Closed-walk bounds for the Γ-matrix Kitaev model on a bond-depleted pyrochlore lattice, K = (3, 3, 2, 2)

Spins 3/2, each with five anticommuting Hermitian matrices Γ that square to 1, sit on an infinite pyrochlore lattice with 1/6 of its bonds removed. Its 3D cell has eight sites (A1 to A8), and A2(−1,0,0) is A2 shifted by (−1,0,0) cells. Each cell's 20 bonds form four symmetry classes:
class 1, K₁ = 3: A1–A2, A3–A7, A4–A5, A6–A8 (making dimers)
class 2, K₂ = 3: A1–A4, A1–A5, A2–A4, A2–A5, A3–A6, A3–A8, A6–A7, A7–A8 (making squares)
class 3, K₃ = 2: A1–A2(−1,0,0), A3–A7(0,−1,0), A4–A5(0,−1,0), A6–A8(1,0,0) (making dimers)
class 4, K₄ = 2: A1–A3, A2–A7(1,−1,0), A4–A6(0,−1,−1), A5–A8(1,0,−1) (making dimers)
A site uses a different Γ for each of its bonds in H = Σ K ΓᵢΓⱼ. Bound the ground-state energy per site, e, without assuming a flux sector.

Bounds are rounded outwards (lower ones down, upper ones up). Gaps come from the printed bounds.

Kitaev's mapping turns H into free Majorana fermions with conserved bond signs uᵢⱼ = −uⱼᵢ = ±1. For the best signs, e = −⟨|ε|⟩/2, averaged over the eigenvalues ε of Mᵢⱼ = iKuᵢⱼ. Row sums show |ε| ≤ 13. The moments μₙ = ⟨εⁿ⟩ count closed walks, and odd loops cancel against their reverses. Let w₁, w₂, w₃ be the mean product of iu around these loops, from −1 (π flux) to 1:
w₁: A1–A2–A4–A5, four squares a cell
w₂: A1–A4–A2–A5, two squares a cell
w₃: A1–A3–A7(0,−1,0)–A2(−1,0,0), two squares a cell
With ΣK² = 35 at A1,
  μ₂ = 35
  μ₄ = 2175 + 324w₁ + 162w₂ + 32w₃
  μ₆ = 156881 + 41796w₁ + 20898w₂ + 5952w₃
  μ₈ = 12204261 + 4364280w₁ + 2182140w₂ + 826496w₃ + 383616v
where −1 ≤ v ≤ 1 averages the 124 further loops a cell that 8 steps can trace.

Cauchy–Schwarz gives e ≥ −√μ₂/2 ≥ −2.9581. An even polynomial that touches t = |ε| from above at 4 and 8 uses more:
  180224 + 19200t² − 192t⁴ + t⁶ − 110592t = (t − 4)²(t − 8)²(176 + 24t + t²) ≥ 0.
Averaging gives 110592⟨|ε|⟩ ≤ 591505 − 20412w₁ − 10206w₂ − 192w₃, which is at most 622315, at w₁ = −1, w₂ = −1 and w₃ = −1. So e ≥ −622315/221184 > −2.8136.

For a trial sector, take u = 1 along each bond as listed, but −1 on A2–A5, A6–A7, A7–A8, A1–A2(−1,0,0) and A4–A5(0,−1,0), repeated in every cell. Then w₁ = −1, w₂ = −1 and w₃ = −1, and this sector has μ₄ = 1657 and μ₆ = 88235. Hölder's inequality gives e ≤ −√(μ₂³/μ₄)/2 ≤ −2.5433, and polynomials under |ε| of degree 8 and 32 give −2.7381 and −2.7964. An uncertified band sum is −2.7965.

Any even polynomial above |ε| on [0, 13] bounds e from below once every loop is given its worst flux. A linear program picks one of each degree, and Sturm's theorem checks it. The last two columns describe the uncertified optimum, and like the gap they use the loop relations.
degree | loop types | e ≥ | with loop relations | relative gap to −2.7964 | touches at t | w₁, w₂, w₃
2 | 0 | −2.9581 | −2.9581 | 5.8% | 5.9 | –
4 | 3 | −2.9051 | −2.9051 | 3.9% | 5.6, 13.0 | −1, −1, −1
6 | 3 | −2.8119 | −2.8119 | 0.55% | 4.1, 7.8 | −1, −1, 0.36
8 | 20 | −2.8119 | −2.8079 | 0.41% | 3.9, 7.6, 13.0 | −1, −1, 0.07
10 | 152 | −2.8119 | −2.7988 | 0.086% | 3.3, 6.2, 7.9 | −1, −1, −0.70
The 2222 loop relations at degree 10 are among the linear inequalities that follow when two loops' signs fix that of a third.

The best lower bound is the table's entry for degree 10 with loop relations, from a separate polynomial that isn't printed. So −2.7988 ≤ e ≤ −2.7964. At degree 10 with the loop relations, w₁ ≥ −0.96 would force e ≥ −2.7954, so over 98% of those squares have π flux; and w₂ ≥ −0.96 would force e ≥ −2.7955, so over 98% of those squares have π flux. The 0.0024 between the bounds is too wide for this energy argument to fix the sign of w₃.